Two electrons in a prolate quantum dot

Two electrons in a trap with frequencies 2, 2 and 1 have the relative Hamiltonian H = p² + ¼[4(x² + y²) + z²] + λ/r on ℝ³, in oscillator units, with λ = 6. E₁ ≤ E₂ ≤ … are its singlet levels that are even in z, with angular momentum 2 about that axis.

Bounds, including ρ, are rounded outwards (lower ones down, upper ones up). Gaps come from the printed numbers.

At λ = 0, the levels (i + ½) + 2(j + 1), with i even and j = 2, 4, …, begin with 6.5 at (0, 2), 8.5 at (2, 2), 10.5 at (0, 4), 10.5 at (4, 2), 12.5 at (2, 4), 12.5 at (6, 2) and 14.5 at (0, 6). The tangent 6/r ≥ 9/2.43 − 3r²/2.43³ takes 0.8363 off each squared trap frequency, leaving modes 0.4046 and 1.7787. So E₁ ≥ 9.242 from 3.7037 + 0.5 × 0.4046 + 3 × 1.7787 and E₂ ≥ 10.051 from 3.7037 + 2.5 × 0.4046 + 3 × 1.7787.

Trial functions are rᵏ Y(l, m = 2) exp(−0.35r²), with θ the angle from the z axis and |l| ≤ k ≤ D. H sends rᵏ to [l(l + 1) − k(k + 1)]rᵏ⁻² + λrᵏ⁻¹ + (1.4k + 2.1)rᵏ + (0.51 − 0.75 cos²θ)rᵏ⁺², and between l = 2, 4 and 6, cos²θ has diagonal 1/7, 31/77, 5/11 and couplings √(4/147) and √(224/4719).

Levels rise with λ, and if Eₙ₊₁ ≥ ρ, a state with mean η < ρ and variance σ² proves Eₙ ≥ η − σ²/(ρ − η). So start from E₇ ≥ 14.5, and raise λ while the Ritz value of E₆ (D = 28) stays under that.
λ | Ritz values just below η | η − σ²/(ρ − η) | from here on
5.3 | 10.59, 12.29, 13.06, 14.11 | 14.4593 − (4.8×10⁻⁹)/(14.5 − 14.4593) | E₆ ≥ 14.459
6 | 9.59, 10.85, 12.52, 13.38 | 14.3135 − (2.5×10⁻⁸)/(14.459 − 14.3135) | E₅ ≥ 14.313
6 | 9.59, 10.85, 12.52 | 13.3780 − (5.7×10⁻¹¹)/(14.313 − 13.3780) | E₄ ≥ 13.377

At λ = 6, take ρ = 13.377. On the lowest three Ritz vectors, each negative eigenvalue μ of H − ρ against (H − ρ)² gives one of Lehmann's lower bounds ρ + 1/μ, from E₃ down. E₁'s gap is relative to its Coulomb shift 3.09.
D | functions | E₃ | E₂ | E₁ | σ² for E₁ | gap | time
4 | 4 | [10.69, 13.91] | [9.56, 11.58] | ≤ 9.664 | 0.25 | – | 9 ms
6 | 9 | [10.79, 13.41] | [9.58, 11.02] | ≤ 9.606 | 0.063 | – | 10 ms
8 | 16 | [11.22, 12.81] | [10.57, 10.89] | [9.5909, 9.5959] | 0.010 | 0.16% | 10 ms
12 | 36 | [12.42, 12.54] | [10.8516, 10.8534] | [9.594667, 9.594696] | 0.00010 | 0.00094% | 20 ms
16 | 64 | [12.5182, 12.5202] | [10.853020, 10.853035] | [9.59468843, 9.59468858] | 5.3×10⁻⁷ | 4.9×10⁻⁶% | 40 ms
24 | 144 | [12.520084016, 12.520084105] | [10.853032261, 10.853032262] | [9.594688548, 9.594688549] | 5.2×10⁻¹² | 3.2×10⁻⁸% | 0.095 s
For E₁ alone, ρ = 10.051 would have served too. E₁'s trial state has weights 0.8081, 0.1687, 0.0211, 0.0019, 0.0001 in l = 2, 4, 6, 8, 10, and under 0.0001 in each other l.